The muonic molecule pdμ with rounded masses: a lower bound from the local energy, built term by term

Particles 1, 2 and 3 move with masses 9, 18 and 1 and charges 1, 1 and −1, and their centre of mass is at rest. The distances of 1 and 2 from 3 are a and b, and from each other u. Throughout, ∇² stands for Σ∇ᵢ²/mᵢ and ∇f·∇g for Σ∇ᵢf·∇ᵢg/mᵢ, summed over the moving particles. E is the ground-state energy. In units with ħ = 1, in which the Coulomb energy of unit charges at unit distance is 1,
  H = −∇²/2 + V, with V = −1/a − 1/b + 1/u.
A large variational calculation gives E ≈ −0.513420 (computed), and the continuum starts at −9/19. The task is to prove a lower bound without a basis set.

The configurations are |a − b| ≤ u ≤ a + b. The cosines of the triangle's angles at 1, 2 and 3 are c₁ = (a² + u² − b²)/(2au), c₂ = (b² + u² − a²)/(2bu) and c = (a² + b² − u²)/(2ab). The lowest state is unique and has no nodes, so it is a function of a, b and u. With Δ = ∇²,
  |∇a|² = 10/9, |∇b|² = 19/18, |∇u|² = 1/6, ∇a·∇b = c, ∇a·∇u = c₁/9, ∇b·∇u = c₂/18, Δa = 20/(9a), Δb = 19/(9b), Δu = 1/(3u).

The local energy of φ = exp(−S) is
  W = Hφ/φ = V + ΔS/2 − |∇S|²/2.
For any state ψ of this form, integration by parts gives ⟨ψ|H − W|ψ⟩ = ∫|∇ψ − ψ∇φ/φ|²/2 ≥ 0, so E ≥ inf W (Barta's inequality). Here S must be finite inside the region. It may have cusps, but no kink across a surface, which would add a delta function to W. W is concave in the coefficients of S, so optimizing them is a convex problem with one constraint for each configuration, and only a few constraints are active. Adding a multiple of f to S changes W at the rate Δf/2 − ∇S·∇f. It can raise the best bound by at most its coefficient times the sum of these rates, weighted by the active constraints' Lagrange multipliers. Limits are for ε → 0⁺. Where W diverges, the constraint is that its leading coefficient is not negative, and the rates are those of that coefficient. The rates use the printed coefficients. Multipliers and optimized values are only computed. The multipliers add up to 1, apart from those where W diverges, and negligible ones are left out. “Proved” means that W ≥ the bound, with its denominators cleared, was verified rigorously for all configurations by Bernstein subdivision. Proved bounds are rounded down, and the gaps and their percentages come from the bounds and E as printed.

Start with S = αa + βb + γu, for which
  W = (10α − 9)/(9a) + (19β − 18)/(18b) + (γ + 6)/(6u) − 5α²/9 − 19β²/36 − γ²/12 − αβc − αγc₁/9 − βγc₂/18.
With γ = 0, β = 0.95 and α = 0.9, E ≥ −1.79 is proved, which leaves a gap of 1.3 to the computed E.
At the optimum, the active constraints are:
  (1) a = 1/ε + 2, b = 2, u = 1/ε (particle 1 far away, in line on the same side of 3): W → −5α²/9 − αβ − αγ/9 − 19β²/36 + βγ/18 − γ²/12 + 19β/36 − 1/2, multiplier 0.5
  (2) a = 2, b = 1/ε + 2, u = 1/ε (particle 2 far away, in line on the same side of 3): W → −5α²/9 − αβ + αγ/9 − 19β²/36 − βγ/18 − γ²/12 + 5α/9 − 1/2, multiplier 0.5
  (3) a = 2 + ε, b = ε, u = 2 (particle 2 at 3, in line on the same side of 3): εW → 19β/18 − 1, multiplier 1.5
  (4) a = ε, b = 2 + ε, u = 2 (particle 1 at 3, in line on the same side of 3): εW → 10α/9 − 1, multiplier 1.5
Constraint (1) lies on a = 1/ε + ℓ, b = ℓ, u = 1/ε for some ℓ, where
  W → (19β − 18)/(18ℓ) − (2α/3 − β/3 + γ)²/12 − 14(α + β)²/27.

Each new term comes from a scan of simple ones, with constants sized from the variational wave function. Every candidate in turn is added, with all the coefficients roughly optimized, and one is picked by how much of the gap it closes, with a penalty for a long Δf. The other candidates shown are sampled afterwards, favouring those that gain, but leaving out any that beat it or nearly tie. Pairs of the candidates shown are tried too, though some may be skipped. A pair is kept only if it looks clearly better than those tried that include the term picked and have no tiny coefficient. The search also tries dropping a term that it added earlier, or changing any constant in it. These tries are reported only when they are adopted.

Round 1. About 120 candidates are tried for a term δf, including these:
  f = b²/(a + u), Δf = 19/(3(a + u)) − 20b²/(9a(a + u)²) − b²/(3u(a + u)²) − 2b(18c + c₂)/(9(a + u)²) + b²(23 + 4c₁)/(9(a + u)³).
  f = bu/(b + u), Δf = −(a²bu − 3b⁴ − b³u − bu³ − 19u⁴)/(9bu(b + u)³).
  f = ab/(a + b + u), Δf = 19a/(9b(a + b + u)) + 20b/(9a(a + b + u)) + 2c/(a + b + u) − a(38 + 18c + c₂)/(9(a + b + u)²) − ab/(3u(a + b + u)²) − 2b(20 + 9c + c₁)/(9(a + b + u)²) + 2ab(21 + 18c + 2c₁ + c₂)/(9(a + b + u)³).
  f = (u − a)²/(0.5 + b), Δf = −40(u − a)/(9a(0.5 + b)) + 2(u − a)/(3u(0.5 + b)) + (23 − 4c₁)/(9(0.5 + b)) − 19(u − a)²/(9b(0.5 + b)²) + 2(18c − c₂)(u − a)/(9(0.5 + b)²) + 19(u − a)²/(9(0.5 + b)³).
With all the coefficients optimized again:
  f | rates at (1), (2), (3), (4) | weighted sum | best δ | bound
  b²/(a + u) | 0, −2.5, 0, −1.1 | −2.9 | −0.17 | −1.55
  bu/(b + u) | −1.4, −0.46, 1.1, 0 | 0.72 | no gain (meaning under about 1% of what is left to gain)
  ab/(a + b + u) | −0.69, −0.70, 0.53, 0.56 | 0.94 | 0.56 | −1.29
  (u − a)²/(0.5 + b) | −2.1, 4.8, 0, −1.8 | −1.4 | no gain
Keep ab/(a + b + u), so that S = αa + βb + γu + δab/(a + b + u).
With δ = 0.56, γ = 0.3, β = 0.67 and α = 0.63, E ≥ −1.31 is proved, which leaves a gap of 0.80.
At the optimum, the active constraints are:
  (1) a = 2/ε, b = 1/ε, u = 1/ε (both far away, in line on the same side of 3): W → −5α²/9 − αβ − αγ/9 − αδ/2 − 19β²/36 + βγ/18 − 19βδ/36 − γ²/12 + γδ/36 − 19δ²/144, multiplier 0.9995
  (2) a = 1/ε, b = 2/ε, u = 1/ε (both far away, in line on the same side of 3): W → −5α²/9 − αβ + αγ/9 − 5αδ/9 − 19β²/36 − βγ/18 − βδ/2 − γ²/12 + γδ/18 − 5δ²/36, multiplier 0.0005
  (3) a = 2 + ε, b = ε, u = 2 (particle 2 at 3, in line on the same side of 3): εW → 19β/18 + 19δ/36 − 1, multiplier 0.89
  (4) a = 0.41ε, b = ε, u = 1.41ε (both at 3, in line on opposite sides of 3): the coefficient of 1/ε in W, multiplier 0.62

Round 2. About 120 candidates are tried for a term ηf, including these:
  f = ln(5 + a + b), Δf = 20/(9a(5 + a + b)) + 19/(9b(5 + a + b)) − (13 + 12c)/(6(5 + a + b)²).
  f = 1/(2 + a + b), Δf = −20/(9a(2 + a + b)²) − 19/(9b(2 + a + b)²) + (13 + 12c)/(3(2 + a + b)³).
  f = b²/(a + u).
  f = ln(2 + a + b), Δf = 20/(9a(2 + a + b)) + 19/(9b(2 + a + b)) − (13 + 12c)/(6(2 + a + b)²).
With all the coefficients optimized again:
  f | rates at (1), (2), (3), (4) | weighted sum | best η | bound
  ln(5 + a + b) | 0, 0, 0.15, 0.75 | 0.60 | 3.6 | −0.76
  1/(2 + a + b) | 0, 0, −0.066, −0.94 | −0.64 | −3.3 | −0.65
  b²/(a + u) | −0.88, −1.6, 0, 1.7 | 0.17 | no gain
  ln(2 + a + b) | 0, 0, 0.26, 1.9 | 1.4 | 1.4 | −0.66
Keep 1/(2 + a + b), so that S = αa + βb + γu + δab/(a + b + u) + η/(2 + a + b).
With η = −3.4, δ = 1.6, γ = 0.5, β = 0.17 and α = 0.1, E ≥ −0.655 is proved, which leaves a gap of 0.14.
At the optimum, the active constraints are:
  (1) a = 0.95, b = 0.93, u = 1.44 (100° apart as seen from 3): multiplier 0.5
  (2) a = 3.93, b = 0.83, u = 3.1 (in line on the same side of 3): multiplier 0.27
  (3) a = 0.81, b = 3.99, u = 3.18 (in line on the same side of 3): multiplier 0.23

Round 3. About 120 candidates are tried for a term ζf, including these:
  f = ln(0.5 + a + b − u), Δf = 20/(9a(0.5 + a + b − u)) + 19/(9b(0.5 + a + b − u)) − 1/(3u(0.5 + a + b − u)) − (21 + 18c − 2c₁ − c₂)/(9(0.5 + a + b − u)²).
  f = (b − u)²/(2 + b + u)², Δf = 38(b − u)/(9b(2 + b + u)²) − 2(b − u)/(3u(2 + b + u)²) + 2(11 − c₂)/(9(2 + b + u)²) − 38(b − u)²/(9b(2 + b + u)³) − 2(b − u)²/(3u(2 + b + u)³) − 64(b − u)/(9(2 + b + u)³) + 2(11 + c₂)(b − u)²/(3(2 + b + u)⁴).
  f = abu/(3 + a + b + u)².
  f = (a − b)²/(2 + a + b)³, Δf = 40(a − b)/(9a(2 + a + b)³) − 38(a − b)/(9b(2 + a + b)³) + (13 − 12c)/(3(2 + a + b)³) − 20(a − b)²/(3a(2 + a + b)⁴) − 19(a − b)²/(3b(2 + a + b)⁴) − 2(a − b)/(3(2 + a + b)⁴) + 2(13 + 12c)(a − b)²/(2 + a + b)⁵.
  f = b²/(a + u).
With all the coefficients optimized again:
  f | rates at (1), (2), (3) | weighted sum | best ζ | bound
  ln(0.5 + a + b − u) | 0.13, −0.91, −0.95 | −0.40 | −0.026 | −0.641
  (b − u)²/(2 + b + u)² | 0.055, 0.087, −0.0089 | 0.049 | 0.31 | −0.638
  abu/(3 + a + b + u)² | 0.0028, −0.017, −0.011 | −0.0057 | no gain
  (a − b)²/(2 + a + b)³ | 0.043, 0.010, 0.0089 | 0.026 | 2.3 | −0.617
  b²/(a + u) | 0.861, 0.141, −2.15 | −0.026 | no gain
Keep (a − b)²/(2 + a + b)³, so that S = αa + βb + γu + δab/(a + b + u) + η/(2 + a + b) + ζ(a − b)²/(2 + a + b)³.
With ζ = 2.4, η = −3.7, δ = 1.9, γ = 0.4, β = 0.1 and α = 0.04, E ≥ −0.621 is proved, which leaves a gap of 0.11.
At the optimum, the active constraints are:
  (1) a = 1.8, b = 0.71, u = 1.79 (78° apart as seen from 3): multiplier 0.49
  (2) a = 0.7, b = 1.8, u = 1.78 (77° apart as seen from 3): multiplier 0.25
  (3) a = 1/ε, b = 2/ε, u = 1/ε (both far away, in line on the same side of 3): W → −5α²/9 − αβ + αγ/9 − 5αδ/9 − 19β²/36 − βγ/18 − βδ/2 − γ²/12 + γδ/18 − 5δ²/36, multiplier 0.22
  (4) a = 0.25, b = 3.34, u = 3.59 (in line on opposite sides of 3): multiplier 0.04

Round 4. About 120 candidates are tried for a term κf, including these:
  f = (a − b)²/(10 + u)², Δf = 40(a − b)/(9a(10 + u)²) − 38(a − b)/(9b(10 + u)²) + (13 − 12c)/(3(10 + u)²) − 2(a − b)²/(3u(10 + u)³) + 4(a − b)(c₂ − 2c₁)/(9(10 + u)³) + (a − b)²/(10 + u)⁴.
  f = ln(5 + a + b − u), Δf = 20/(9a(5 + a + b − u)) + 19/(9b(5 + a + b − u)) − 1/(3u(5 + a + b − u)) − (21 + 18c − 2c₁ − c₂)/(9(5 + a + b − u)²).
  f = 1/(10 + a + b), Δf = −20/(9a(10 + a + b)²) − 19/(9b(10 + a + b)²) + (13 + 12c)/(3(10 + a + b)³).
  f = a²/(5 + b + u)², Δf = 20/(3(5 + b + u)²) − 38a²/(9b(5 + b + u)³) − 2a²/(3u(5 + b + u)³) − 8a(9c + c₁)/(9(5 + b + u)³) + 2a²(11 + c₂)/(3(5 + b + u)⁴).
With all the coefficients optimized again:
  f | rates at (1), (2), (3), (4) | weighted sum | best κ | bound
  (a − b)²/(10 + u)² | 0.0036, 0.0012, 0, −0.072 | −0.00082 | −3.2 | −0.616
  ln(5 + a + b − u) | 0.031, 0.034, 0, 0.94 | 0.061 | 0.40 | −0.607
  1/(10 + a + b) | −0.0012, −0.0014, 0, −0.025 | −0.0019 | −30 | −0.594
  a²/(5 + b + u)² | 0.0057, 0.025, 0, 0.021 | 0.0099 | 0.51 | −0.613
Keep 1/(10 + a + b), so that S = αa + βb + γu + δab/(a + b + u) + η/(2 + a + b) + ζ(a − b)²/(2 + a + b)³ + κ/(10 + a + b).
With κ = −30, ζ = 2.4, η = −1.1, δ = 1.94, γ = 0.4, β = 0.015 and α = −0.04, E ≥ −0.598 is proved, which leaves a gap of 0.085.

So far, S = −0.04a + 0.015b + 0.4u + 1.94ab/(a + b + u) − 1.1/(2 + a + b) + 2.4(a − b)²/(2 + a + b)³ − 30/(10 + a + b)
gives E ≥ −0.598. The gap is 6.6% of the first one, and 210% of the binding energy. Optimized, all the terms give −0.594, and leaving out one that was added earlier would give:
  without ab/(a + b + u): −1.78
  without 1/(2 + a + b): −0.675
  without (a − b)²/(2 + a + b)³: −0.649

The search went further. Those steps are left out, as each gained little or was not proved, but they did lead to a better bound. The best one proved is E ≥ −0.577, which leaves a gap of 0.064, and comes from
  S = 0.061a + 0.12b + 0.75u + 1.7ab/(a + b + u) − 1.4/(2 + a + b) + 2.5(a − b)²/(2 + a + b)³ − 20/(10 + a + b) − 2(a − b)²/(10 + u)² − 1.7 ln(1 + u).